A Delsarte–Yudin test of the axes through an eigenspace embedding of the point graph of a generalized hexagon of order (3, 3) as a ground state of 1/r² on ℝP⁹⁰

N = 364 undirected axes in ℝ⁹¹ act as classical particles. Two at an angle θ have the distance r = sin θ. The energy E sums 1/r² over all 66066 pairs, and E₀ is its minimum. The candidate is the axes through the vertices of the point graph of a generalized hexagon of order (3, 3), which is distance-regular with intersection array {12, 9, 9; 1, 1, 4}, projected on the eigenspace −4 of its adjacency matrix and normalized.

Bounds are rounded outwards (lower ones down, upper ones up). Unlike other decimals, differences from a bound (also as percentages) use its printed value, and shares of the slack are rounded so that they add up.

A vertex has 12, 108, 243 others at graph distances 1, 2, 3. The eigenvalue equation for the inner products t_i at distance i reads 12t₁ = −4, 1 + 2t₁ + 9t₂ = −4t₁, t₁ + 2t₂ + 9t₃ = −4t₂, so they are −1/3, 1/9, −1/27. Their squares sum to 4 over all vertices, which confirms the dimension 364/4 = 91. For axes these inner products are squared.

With t = cos²θ, a pair has f(t) = 1/(1 − t). The zonal polynomials of ℝP⁹⁰ are P₁ = (91t − 1)/90, P₂ = (2945t² − 186t + 1)/2760, P₃ = (60819t³ − 9215t² + 285t − 1)/51888, P₄ = (33300003t⁴ − 9052428t³ + 672210t² − 13580t + 35)/24906240, P₅ = (12244331t⁵ − 5149485t⁴ + 686598t³ − 33330t² + 495t − 1)/7748608, … Decimals are calculated from unrounded values, and then rounded.
t | partners n | f | P₁ | P₂ | P₃ | P₄ | P₅
1/729 | 243 | 729/728 | −319/32805 | 0.00027188 | −1.2069×10⁻⁵ | 7.0719×10⁻⁷ | −4.9293×10⁻⁸
1/81 | 108 | 81/80 | 1/729 | −139/452709 | 2.3675×10⁻⁵ | −1.8654×10⁻⁶ | 1.5576×10⁻⁷
1/9 | 12 | 9/8 | 41/405 | 169/27945 | 5/788049 | −47/2263545 | 395/446823783
So E/N = ½ Σ n f = 1332909/7280. The candidate's structure factors S_k = 1 + Σ n P_k are S₁ = 0, S₂ = 166820/150903, S₃ = 0.99970, S₄ = 0.99972, S₅ = 1.0000, so it's a 1-design. Any configuration's S_k are sums of squares, and for h = Σ c_k P_k,
2E/N = 364c₀ − h(1) + Σ n (f − h) + Σ_(k≥1) c_k S_k.
A bound needs h ≤ f and c₁, c₂, … ≥ 0.

Interpolating f at its own 1/729, 1/729, 1/81, 1/81, 1/9, 1/9 gives Newton coefficients 729/728, 531441/529984, 1.0152835, 1.0279745, 1.1564714, 1.3010303, and h = 1.0113636 + 1.0568172 P₁ + 1.1021907 P₂ + 1.1446516 P₃ + 1.1393902 P₄ + 0.82333397 P₅. It proves E₀/N ≥ 180.929, and misses the candidate by (c₂S₂ + c₃S₃ + c₄S₄ + c₅S₅)/2 ≈ 2.16.

With S₁ = 0 the 363 partners have the mean t = 1/121, so Jensen's inequality suggests a tangent nearby. At t = 1/100, f = 100/99 and f′ = 10000/9801, so the tangent is h = 33400/33033 + (100000/99099) P₁. The slack f − h = (10000/9801)(t − 1/100)²/(1 − t) is nonnegative on [0, 1). Hence E₀/N ≥ (364c₀ − h(1))/2 = (364 × 33400/33033 − 200/99)/2, and
183.0119 ≤ E₀/N ≤ 183.0919.

These bounds differ by 0.0800, which is 17% of the 0.471 saved over random positions. Of the slack, 11.6% comes from t = 1/729, 0.4% from t = 1/81 and 88.0% from t = 1/9.